Testing a bound from the variance for a quadratic-plus-quartic potential in three dimensions

(a) A particle in three dimensions has H = −∇² + V with V = 2r⁴ + r²/4 (ħ²/2m = 1). E₀ is its lowest energy with angular momentum ℓ = 2. Writing ψ = r²Yf(r), with Y a spherical harmonic, makes f a radial function in 7 dimensions, with ∇²f = f″ + 6f′/r and weight r⁶. The state f = (1 − r²)φ with φ = √r·e^(−3r²/2) has mean energy η and variance σ². Let C = η − σ. Prove or refute the claim E₀ ≥ C.
(b) As in (a), with V = 2r⁴ + r²/2.

Bounds are rounded outwards (lower ones down, upper ones up), energy variances are rounded up, and in the proof C is rounded towards E₀. Gaps and percentages come from the rounded numbers as printed.

(a) For f = (1 − r²)φ with φ = √r·e^(−3r²/2), (H − 24)f = (−2r⁶ + 43r⁴/4 − 83r²/4 + 75/4 − 11/(4r²))φ. Averaging over the normalized φ², ⟨rⁿ⁺²⟩/⟨rⁿ⟩ = (n + 8)/6, so ⟨1/r⁴⟩ = 3/2, ⟨1/r²⟩ = 1, ⟨r²⟩ = 4/3, ⟨r⁴⟩ = 20/9, ⟨r⁶⟩ = 40/9, ⟨r⁸⟩ = 280/27, ⟨r¹⁰⟩ = 2240/81 and ⟨r¹²⟩ = 2240/27. Then
  ‖f‖² = ⟨r⁴ − 2r² + 1⟩ = 20/9 − 8/3 + 1 = 5/9
  (f, (H − 24)f) = ⟨2r⁸ − 51r⁶/4 + 63r⁴/2 − 79r²/2 + 43/2 − 11/(4r²)⟩ = 560/27 − 170/3 + 70 − 158/3 + 43/2 − 11/4 = 17/108
  ‖(H − 24)f‖² = ⟨4r¹² − 43r¹⁰ + 3177r⁸/16 − 4169r⁶/8 + 13515r⁴/16 − 3349r²/4 + 7451/16 − 825/(8r²) + 121/(16r⁴)⟩ = 8960/27 − 96320/81 + 12355/6 − 20845/9 + 22525/12 − 3349/3 + 7451/16 − 825/8 + 363/32 = 52949/2592
so η = 24 + (17/108)/(5/9) = 1457/60 and σ² = (52949/2592)/(5/9) − (17/60)² < 36.7. Exactly, σ² = 264167/7200, so C = 1457/60 − √(264167/7200) > 18.22. Some point of the spectrum lies within σ of η, but it need not be the lowest.

The state f = e^(−ar²/2) has ⟨rⁿ⁺²⟩/⟨rⁿ⟩ = (n + 7)/(2a), and kinetic energy 7a/2. So ⟨H⟩ = 7a/2 + 63/(2a²) + 7/(8a), which has a minimum near a = 2.65, and a = 5/2 gives E₀ ≤ 35/4 + 126/25 + 7/20 = 707/50 = 14.14. That is less than C, so the claim is false.

A valid lower bound. For real W(r), integrating ‖f′ + Wf‖² by parts gives H = A†A + U, with A = d/dr + W and U = V + div W − W², where div W = W′ + 6W/r (it is enough to treat f that vanish near r = 0). As A†A ≥ 0, E₀ ≥ inf U, and a number lies under U if the difference can be written with no negative term. With W = br² + a, U = (2 − b²)r⁴ + (1/4 − 2ab)r² + 8br − a² + 6a/r, and inf U is largest near a = 1.07 and b = 1.40. For W = 11r²/8 + 11/10,
  div W = 11r + 33/(5r) and W² = 121r⁴/64 + 121r²/40 + 121/100
  U = 7r⁴/64 − 111r²/40 + 11r − 121/100 + 33/(5r)
  r(U − 342/25) = 7r⁵/64 − 111r³/40 + 11r² − 1489r/100 + 33/5 = (r − 6/5)²[(r − 2)²(7r/64 + 7/10) + 3r/50 + 1886/19125] + (1681/765)(r − 1077/1025)² ≥ 0
so E₀ ≥ 342/25 = 13.68.

So 13.68 ≤ E₀ ≤ 14.14, a gap of 3.3% of the height above the bottom of the well. Numerically (uncertified) E₀ ≈ 13.998. On the same scale the lower bound misses it by 2.3%, and the upper by 1.0%. C ≈ 18.226 lies above the numerical E₀ by 30% of that scale. The next level in this sector is near 26.4, against η ≈ 24.3.

(b) For f = (1 − r²)φ with φ = √r·e^(−3r²/2), (H − 25)f = (−2r⁶ + 21r⁴/2 − 39r²/2 + 71/4 − 11/(4r²))φ. Averaging over the normalized φ², ⟨rⁿ⁺²⟩/⟨rⁿ⟩ = (n + 8)/6, so ⟨1/r⁴⟩ = 3/2, ⟨1/r²⟩ = 1, ⟨r²⟩ = 4/3, ⟨r⁴⟩ = 20/9, ⟨r⁶⟩ = 40/9, ⟨r⁸⟩ = 280/27, ⟨r¹⁰⟩ = 2240/81 and ⟨r¹²⟩ = 2240/27. Then
  ‖f‖² = ⟨r⁴ − 2r² + 1⟩ = 20/9 − 8/3 + 1 = 5/9
  (f, (H − 25)f) = ⟨2r⁸ − 25r⁶/2 + 30r⁴ − 149r²/4 + 41/2 − 11/(4r²)⟩ = 560/27 − 500/9 + 200/3 − 149/3 + 41/2 − 11/4 = −7/108
  ‖(H − 25)f‖² = ⟨4r¹² − 42r¹⁰ + 753r⁸/4 − 961r⁶/2 + 764r⁴ − 750r² + 6757/16 − 781/(8r²) + 121/(16r⁴)⟩ = 8960/27 − 31360/27 + 17570/9 − 19220/9 + 15280/9 − 1000 + 6757/16 − 781/8 + 363/32 = 18011/864
so η = 25 + (−7/108)/(5/9) = 1493/60 and σ² = (18011/864)/(5/9) − (7/60)² < 37.6. Exactly, σ² = 270067/7200, so C = 1493/60 − √(270067/7200) > 18.75.

The state f = e^(−ar²/2) has ⟨rⁿ⁺²⟩/⟨rⁿ⟩ = (n + 7)/(2a), and kinetic energy 7a/2. So ⟨H⟩ = 7a/2 + 63/(2a²) + 7/(4a), which has a minimum near a = 2.68, and a = 5/2 gives E₀ ≤ 35/4 + 126/25 + 7/10 = 1449/100 = 14.49. That is less than C, so the claim is false.

A valid lower bound. With W = br² + a, U = (2 − b²)r⁴ + (1/2 − 2ab)r² + 8br − a² + 6a/r, and inf U is largest near a = 1.11 and b = 1.40. For W = 7r²/5 + 21/20,
  div W = 56r/5 + 63/(10r) and W² = 49r⁴/25 + 147r²/50 + 441/400
  U = r⁴/25 − 61r²/25 + 56r/5 − 441/400 + 63/(10r)
  r(U − 559/40) = r⁵/25 − 61r³/25 + 56r²/5 − 6031r/400 + 63/10 = (r − 1)²[(r − 4)²(r/25 + 299/800) + 21r²/800 + 3r/100] + (1/2)(r − 4/5)² + r/400 ≥ 0
so E₀ ≥ 559/40 > 13.97.

So 13.97 ≤ E₀ ≤ 14.49, a gap of 3.6% of the height above the bottom of the well. Numerically (uncertified) E₀ ≈ 14.330. On the same scale the lower bound misses it by 2.5%, and the upper by 1.1%. C ≈ 18.759 lies above the numerical E₀ by 31% of that scale. The next level in this sector is near 26.9, against η ≈ 24.9.